Order of two Bloch levels at X in a face-centred cubic lattice with space group Fd3̄m

A particle in the infinite continuum has H = −∇² + V, with

V = −2.5 C₁ + 0.8 C₂
C₁ = sin(x + y) sin z + cos(x − y) cos z
C₂ = cos 4x + cos 4y + cos 4z

Lengths are in units of a/2π and energies of (2πħ/a)²/2m, for a cube of side a. Reciprocal vectors G = (h, j, l) have integer entries that are all even or all odd, and |G|² = h² + j² + l².

At Bloch vector k = (1, 0, 0), sector A is even under (x, y, z) → (−x, y + π/2, z + π/2) and (x, −z + π/2, −y + π/2), and odd under (x, z, y). Sector B is even under (x, z, y), and odd under (−x + π/2, −z + π/2, y). Bound their lowest levels, E_A and E_B, and Δ = E_B − E_A.

Bounds are rounded outwards (lower ones down, upper ones up), and each term in a sum's upper bound is rounded up. Percentages, and bounds on Δ for this V, come from the printed numbers.

Term by term V ≥ −(2.5×2 + 0.8×3) = −7.4, and subdividing the cell proves V ≥ v = −5.94.

Sector A has symmetrized waves of kinetic energy 2, 5, 6, …, of which six are needed.

function | kinetic energy t | mean square
f₁ = sin(y − z) | 2 | 1/2
f₂ = sin x cos 2y − sin x cos 2z | 5 | 1/2
f₃ = cos x sin(2y − 2z) | 9 | 1/4
f₄ = sin(3y + z) − sin(y + 3z) | 10 | 1
f₅ = cos 4x sin(y − z) | 18 | 1/4
f₆ = sin(5y − z) + sin(y − 5z) | 26 | 1

C₁f₁ = −(1/2) f₂ + (1/2) f₃
C₂f₁ = −(1/2) f₄ + f₅ + (1/2) f₆
Vf₁ = 1.25 f₂ − 1.25 f₃ − 0.4 f₄ + 0.8 f₅ + 0.4 f₆

So f₁ has energy θ = 2, and squared couplings (after normalization) w₂ = 1.25² = 1.5625, w₃ = 1.25²/2 = 0.78125, w₄ = 0.4²×2 = 0.32, w₅ = 0.8²/2 = 0.32 and w₆ = 0.4²×2 = 0.32. W = V − v is nonnegative with mean 5.94 in f₁, so Cauchy–Schwarz gives W ≥ |Wf₁⟩⟨Wf₁|/⟨f₁, Wf₁⟩ (Aronszajn). This rank-one term lifts the lowest level of −∇² + v from −3.94 to at least E, for any E between that and the next level, −0.94, at which Σ w/(t + v − E) ≤ 5.94²/(E + 3.94) − 5.94. At E = −1.18 the left side is 1.5625/0.24 + 0.78125/4.24 + 0.32/5.24 + 0.32/13.24 + 0.32/21.24 ≤ 6.511 + 0.185 + 0.062 + 0.025 + 0.016 = 6.799 and the right is at least 6.843, so E_A ≥ −1.18. V averages 0.4 in f₂, so f₁ + u f₂ has energy (2 + 2.5 u + 5.4 u²)/(1 + u²), and u = −0.33 gives E_A ≤ 1.59.

Sector B starts at t = 1, 2, 5, …, of which seven are needed.

function | t | mean square
g₁ = cos x − sin x | 1 | 1
g₂ = sin(y + z) − cos(y − z) | 2 | 1
g₃ = sin 2x sin(y + z) − sin 2x cos(y − z) | 6 | 1/2
g₄ = cos 2x sin(y + z) + cos 2x cos(y − z) | 6 | 1/2
g₅ = cos 3x + sin 3x | 9 | 1
g₆ = cos x cos 4y − sin x cos 4y + cos x cos 4z − sin x cos 4z | 17 | 1
g₇ = cos 5x − sin 5x | 25 | 1

C₁g₁ = −(1/2) g₂ + (1/2) g₃ + (1/2) g₄
C₂g₁ = (1/2) g₅ + g₆ + (1/2) g₇
Vg₁ = 1.25 g₂ − 1.25 g₃ − 1.25 g₄ + 0.4 g₅ + 0.8 g₆ + 0.4 g₇

Here θ = 1, and w₂ = 1.25² = 1.5625, w₃ = 1.25²/2 = 0.78125, w₄ = 1.25²/2 = 0.78125, w₅ = 0.4² = 0.16, w₆ = 0.8² = 0.64 and w₇ = 0.4² = 0.16. Now W has mean 5.94, and E = −4 lies between −4.94 and −3.94. The sum is 1.5625/0.06 + 1.5625/4.06 + 0.16/7.06 + 0.64/15.06 + 0.16/23.06 ≤ 26.042 + 0.385 + 0.023 + 0.043 + 0.007 = 26.500, against 5.94²/0.94 − 5.94 ≥ 31.595, so E_B ≥ −4. V averages 0 in g₂, so g₁ + u g₂ has energy (1 + 2.5 u + 2 u²)/(1 + u²), and u = −0.68 gives E_B ≤ 0.16.

So far −5.59 ≤ Δ ≤ 1.34, which leaves the order open. Now let P project on a sector's n functions of least kinetic energy, listed above or not. Ritz's upper bound ignores the rest. Schur's lower bound keeps the couplings to them, but lowers V to −5.94 among them. Aronszajn's lowers W = V + 5.94 ≥ 0 to WP(PWP)⁻¹PW, and also bounds the second level, which Temple's inequality needs.

sector | n | Ritz (upper) | Schur | Aronszajn | Temple | (upper − best lower)/splitting | time
A | 1 | 2.00 | −1.44 | −1.18 | no bound | 187% | 4 ms
A | 3 | 1.58 | 1.13 | 1.17 | 0.76 | 24% | 4 ms
A | 8 | 1.470 | 1.420 | 1.421 | 1.273 | 2.9% | 4 ms
A | 19 | 1.4364 | 1.4341 | 1.4341 | 1.4195 | 0.13% | 5 ms
A | 43 | 1.434567 | 1.434546 | 1.434546 | 1.434291 | 0.0012% | 8 ms
B | 1 | 1.00 | −4.27 | −4.00 | no bound | 293% | 4 ms
B | 3 | 0.04 | −1.11 | −0.95 | no bound | 58% | 4 ms
B | 8 | −0.18 | −0.33 | −0.31 | −0.75 | 7.6% | 5 ms
B | 18 | −0.257 | −0.274 | −0.273 | −0.393 | 0.94% | 6 ms
B | 40 | −0.26962 | −0.27004 | −0.27003 | −0.27583 | 0.024% | 9 ms
B | 88 | −0.2699809 | −0.2699837 | −0.2699836 | −0.2700586 | 0.00016% | 21 ms

Hence −1.7045506 ≤ Δ ≤ −1.7045269, and B is lower. Among all the levels at this k (uncertified), E_A is shared by bands 3 and 4 and E_B is shared by bands 1 and 2.

First-order perturbation theory gives Δ = −1. Second order gives 2 − 1.5625/3 − 0.78125/7 − 0.32/8 − 0.32/16 − 0.32/24 ≈ 1.294 for A, which is provably too low, by about 8.2% of |Δ|. For B it gives 1 − 1.5625/1 − 1.5625/5 − 0.16/8 − 0.64/16 − 0.16/24 ≈ −0.942, which is provably too low, by about 39% of |Δ|.

With λV in place of V, the two unrounded second-order sums predict Δ ≈ −1 − 1.236 λ².

λ | predicted | certified Δ
−1 | −2.24 | [−1.47, −1.46]
0.25 | −1.08 | [−1.08, −1.07]
0.5 | −1.31 | [−1.25, −1.24]
1 | −2.24 | [−1.71, −1.70]
2 | −5.94 | [−2.92, −2.91]
4 | −20.8 | [−6.05, −6.04]